An image state above a dielectric film in a pressing field

A film of thickness d = 10 and permittivity 3 lies on a metal, so v = 0.125/z + 0.1875Σ (−0.5)ⁿ⁻¹/(z + 10n) over n ≥ 1. In atomic units H = −½ d²/dz² + V on the continuum z > 0, with a hard wall at 0 and V = −v + 0.0002z. Enclose E, the second level.

Bounds are rounded outwards (lower ones down, upper ones up), and coefficients so as to raise the parabola. Gaps and percentages come from the printed numbers.

Near 0, v ≈ 0.125/z + 0.01520, and far out v ≈ 0.25/z − (5/6)/z². Since V ≥ −0.25/z, the Coulomb level with one node, n = 2, gives E ≥ −0.25²/(2·2²) = −1/128. V is concave in z², so it lies below the parabola −0.007138 + 0.000006291z² that touches at z = 32. Its frequency is ω = √0.000012582, so E ≤ −0.007138 + 3.5ω ≤ 0.005277.

Some values, each from the unrounded v:
z | z·v | V | parabola
0.7 | 0.135 | −0.193 | −0.00713
2 | 0.150 | −0.0745 | −0.00711
6 | 0.179 | −0.0287 | −0.00691
10 | 0.196 | −0.0176 | −0.00651
20 | 0.216 | −0.00682 | −0.00462
40 | 0.231 | 0.00222 | 0.00293
60 | 0.237 | 0.00805 | 0.0155
100 | 0.242 | 0.0176 | 0.0558

Temple's E ≥ ⟨H⟩ − variance/(ρ − ⟨H⟩) needs a floor ρ under all but two levels. Counting nodes in a staircase below V gives ρ = 0.00681.

Lehmann's and Ritz's bounds from z (1 + (α − 0.125)z)exp(−αz), with a geometric sequence of α chosen afresh in each row. The moments (uncertified) are Ritz's, and the variance is that of the mixture with the highest Temple bound. Gaps are relative to the last ⟨v⟩.
functions | first α | ratio | ⟨z⟩ | ⟨v⟩ | variance | lower | upper | gap/⟨v⟩ | seconds, given the α
2 | 0.12 | 1.2 | 26.9 | 0.0117 | 8.8e-7 | 0.00046 | 0.00062 | 0.013 | 0.04
3 | 0.15 | 1.2 | 25.0 | 0.0124 | 2.6e-7 | 0.000481 | 0.000518 | 0.0030 | 0.02
4 | 0.09 | 1.3 | 25.2 | 0.0124 | 2.8e-7 | 0.000505 | 0.000517 | 9.7e-4 | 0.02
6 | 0.1 | 1.2 | 24.9 | 0.0124 | 2.3e-8 | 0.00050772 | 0.00050843 | 5.7e-5 | 0.03
9 | 0.1 | 1.2 | 24.9 | 0.0124 | 2.4e-10 | 0.000508287 | 0.000508309 | 1.8e-6 | 0.04
13 | 0.06 | 1.2 | 24.9 | 0.0124 | 9.5e-13 | 0.00050830357 | 0.00050830372 | 1.2e-8 | 0.08

So 0.00050830357 ≤ E ≤ 0.00050830372. Half of the variance comes from z < 43 with two functions, and from z < 37 with 13. Relative to ⟨v⟩, the earlier lower bound falls short of the best upper one by 67% (Coulomb).

Varying d:
d | parabola | lower | upper
3.5 | 0.00479 | −0.001006 | −0.001005
7 | 0.00508 | −0.000034 | −0.000033
10 | 0.005277 | 0.000508 | 0.000509
14 | 0.005513 | 0.001031 | 0.001032
28 | 0.006128 | 0.002090 | 0.002091